Choosing moments to bound the energy of a seven-site cluster with 10 bonds in the Hubbard model

The seven sites have one orbital each, and the 10 bonds are 1–2–3–4–5–6, 1–4, 1–5, 2–6, 3–6 and 3–7. The Hamiltonian is H = −t Σ hᵢⱼ + U Σ nᵢ↑nᵢ↓, where hᵢⱼ = Σσ (c†ᵢσ cⱼσ + h.c.) hops along a bond. Here t = 1 and U = 2, so energies are in units of t.

E₀ is the lowest energy of this finite lattice model with seven electrons. Which of 11 families of constraints raise a lower bound on it most?

Bounds are rounded outwards (lower ones down, upper ones up). Unless stated otherwise, gaps and percentages come from the printed numbers.

The one-electron levels are −3.059, −1.187, −0.468, 0, 0.542, 2 and 2.172, so seven free electrons leave an open shell, with one in the orbital at 0, at a total of −9.43. With the interaction, the best determinant found gives E₀ ≤ −6.0739, and a Lanczos vector of spin 1/2 over 1225 determinants gives E₀ ≤ −6.4871. Their difference, 0.4132, serves as the correlation energy.

A ground state chosen with total Sᶻ = ½ makes the matrix ⟨A†B⟩ positive semidefinite for A, B in any list of operators, and has ⟨A†(Σnᵢ − 7)⟩ = ⟨A†(Sᶻ − ½)⟩ = 0, so the least ⟨H⟩ under these conditions is a lower bound. The first list has 1, cᵢσ, nᵢ, nᵢ↑nᵢ↓, cᵢ↑cᵢ↓, the spins Sᵢ and their adjoints. Averaging over the symmetry (1↔5, 2↔6) leaves 178 unknown moments, and the bound is −9.3793. No state has the optimal moments found. They make site 3 empty, single and double with probabilities p₀ = 0.000, p₁ = 1.000 and p₂ = 0.000, for which Cauchy–Schwarz limits √(⟨h₂₃⟩² + ⟨h₃₄⟩² + ⟨h₃₆⟩² + ⟨h₃₇⟩²) to √(8p₁)(√p₀ + √p₂) = 0.00, yet they have √(0.787² + 0.510² + 0.787² + 1.562²) = 1.98.

At site 1 the equations of motion are
  [c₁↑, H] = −c₂↑ − c₄↑ − c₅↑ + 2n₁↓c₁↑,
  [n₁↓c₁↑, H] = 2n₁↓c₁↑ − (n₁↓c₂↑ − S⁻₁c₂↓ + c†₂↓c₁↑c₁↓) − (n₁↓c₄↑ − S⁻₁c₄↓ + c†₄↓c₁↑c₁↓) − (n₁↓c₅↑ − S⁻₁c₅↓ + c†₅↓c₁↑c₁↓).
They suggest some of these 11 candidates, each taken together with adjoints, spin-rotated images and i ↔ j:
- Hubbard operators: nᵢ↓cᵢ↑ on the 7 sites
- bond hops: c†ᵢσ cⱼσ′ on the 10 bonds
- bond pairs: cᵢσ cⱼσ′ on the 10 bonds
- spin-dressed electrons: Sᶻᵢcⱼ↑ + S⁻ᵢcⱼ↓ on the 10 bonds
- charge-dressed electrons: nᵢcⱼ↑ on the 10 bonds
- pair-dressed holes: c†ⱼ↓cᵢ↑cᵢ↓ on the 10 bonds
- spin twists: Sᵢ×Sⱼ on the 10 bonds
- spin-dressed Hubbard operators: Sᶻᵢ(nⱼ↓ − ½)cⱼ↑ + S⁻ᵢ(nⱼ↑ − ½)cⱼ↓ on the 10 bonds
- distant spin dressings: Sᶻᵢcₖ↑ + S⁻ᵢcₖ↓ on the 9 pairs i, k two bonds apart
- two-site density matrices: ρ ⪰ 0 on the 10 bonds
- three-site density matrices: ρ ⪰ 0 on the 17 connected triples

Each round tries every candidate left. The table gives the share of the remaining gap that it closes, and the best is kept. A row ends when its family is kept, and too large means over 3500 moments. Nothing tried in round 6 reaches 2%, so we stop there. Figures for sets whose bounds aren't printed use unrounded values.

candidate | round 1 | round 2 | round 3 | round 4 | round 5 | round 6
Hubbard operators | 83%
bond hops | 71% | 3% | 6% | 3% | 5% | 1%
bond pairs | 51% | 0% | 0% | 0% | 0% | 0.1%
spin-dressed electrons | 0.2% | 60%
charge-dressed electrons | 55% | 18% | 20% | 16% | 12% | too large
pair-dressed holes | 42% | 10% | 18% | 16% | 11% | too large
spin twists | 0% | 0% | 1% | 0% | 0% | 0%
spin-dressed Hubbard operators | 0.2% | 12% | 22% | 29%
distant spin dressings | <0.1% | 30% | 53%
two-site density matrices | 45% | 4% | 2% | 2% | 4% | 0%
three-site density matrices | 71% | 40% | 21% | 15% | 19%

round | added | moments | largest block | seconds for the kept set | E₀ ≥ | gap/correlation energy
1 | Hubbard operators | 252 | 14 | 0.07 | −6.9840 | 120%
2 | spin-dressed electrons | 650 | 22 | 0.4 | −6.6865 | 48%
3 | distant spin dressings | 1239 | 32 | 2.3 | −6.5803 | 23%
4 | spin-dressed Hubbard operators | 1986 | 44 | 5.7 | −6.5534 | 16%
5 | three-site density matrices | 2932 | 44 | 18 | −6.5411 | 13%

The spin-dressed electrons work together with the Hubbard operators: they raise the bound by 0.005 in round 1, but by 0.2975 in round 2. Once the Hubbard operators are in, the gain from three-site density matrices falls from 2.061 to 0.198. Leaving one family out of the final set multiplies its gap by 5.4 (Hubbard operators), 2.9 (spin-dressed electrons), 2.2 (distant spin dressings), 1.46 (spin-dressed Hubbard operators) and 1.23 (three-site density matrices).

Here are some uncertified moments of the optima found, beside the symmetry-averaged trial state's. Spin correlations are left out where the energy needn't fix them yet.

moment | round 1 | round 2 | round 5 | trial state
⟨n₁⟩ | 0.985 | 0.978 | 0.968 | 0.965
⟨n₂⟩ | 1.015 | 1.037 | 1.050 | 1.055
⟨n₃⟩ | 1.001 | 0.993 | 0.991 | 0.989
⟨n₄⟩ | 0.992 | 0.977 | 0.972 | 0.972
⟨n₇⟩ | 1.008 | 1.000 | 1.002 | 0.998
⟨n₁↑n₁↓⟩ | 0.121 | 0.144 | 0.153 | 0.159
⟨n₂↑n₂↓⟩ | 0.138 | 0.179 | 0.204 | 0.214
⟨n₃↑n₃↓⟩ | 0.170 | 0.182 | 0.185 | 0.185
⟨n₄↑n₄↓⟩ | 0.123 | 0.148 | 0.162 | 0.172
⟨n₇↑n₇↓⟩ | 0.092 | 0.123 | 0.139 | 0.143
⟨h₁₂⟩ | 0.755 | 0.760 | 0.740 | 0.732
⟨h₁₄⟩ | 0.983 | 1.011 | 1.052 | 1.078
⟨h₁₅⟩ | 0.858 | 0.786 | 0.771 | 0.762
⟨h₂₃⟩ | 0.774 | 0.748 | 0.715 | 0.701
⟨h₂₆⟩ | 1.015 | 1.092 | 1.157 | 1.194
⟨S₁·S₂⟩ | – | −0.063 | −0.046 | −0.036
⟨S₁·S₄⟩ | – | −0.194 | −0.177 | −0.172
⟨S₁·S₅⟩ | – | −0.071 | −0.045 | −0.031
⟨S₂·S₃⟩ | – | −0.095 | −0.062 | −0.056

The mean occupations per one-electron orbital, each rounded on its own, are:

level | round 1 | round 2 | round 5 | trial state
−3.059 | 1.990 | 1.981 | 1.977 | 1.973
−1.187 | 1.920 | 1.909 | 1.922 | 1.933
−0.468 | 1.613 | 1.782 | 1.844 | 1.891
0.000 | 1.031 | 1.032 | 1.012 | 1.002
0.542 | 0.388 | 0.219 | 0.164 | 0.121
2.000 | 0.032 | 0.043 | 0.041 | 0.040
2.172 | 0.026 | 0.033 | 0.038 | 0.040

With the multipliers checked in interval arithmetic, the families kept give −6.5411 ≤ E₀ ≤ −6.4871. For other values of U, here is the bracket with the first list and Hubbard operators, and the share of it that one more family closes.

U | −8 | −2 | 1 | 4 | 8 | 16
E₀ ≤ | −28.415 | −13.258 | −7.845 | −4.434 | −2.567 | −1.390
E₀ ≥ | −30.063 | −13.773 | −8.013 | −5.505 | −3.736 | −2.179
bond hops | 2% | 10% | 7% | 1% | 1% | 2%
bond pairs | 0% | 0% | 0% | 0% | 0% | 0.1%
spin-dressed electrons | 10% | 23% | 62% | 57% | 66% | 76%
charge-dressed electrons | 29% | 35% | 32% | 11% | 11% | 11%
pair-dressed holes | 23% | 31% | 20% | 5% | 4% | 4%
spin twists | 0% | 0% | 0% | 0% | 0% | 0%
spin-dressed Hubbard operators | 4% | 9% | 13% | 14% | 33% | 68%
distant spin dressings | 9% | 18% | 36% | 23% | 18% | 12%
two-site density matrices | 14% | 5% | 10% | 1% | 1% | 1%
three-site density matrices | 45% | 44% | 49% | 30% | 31% | 36%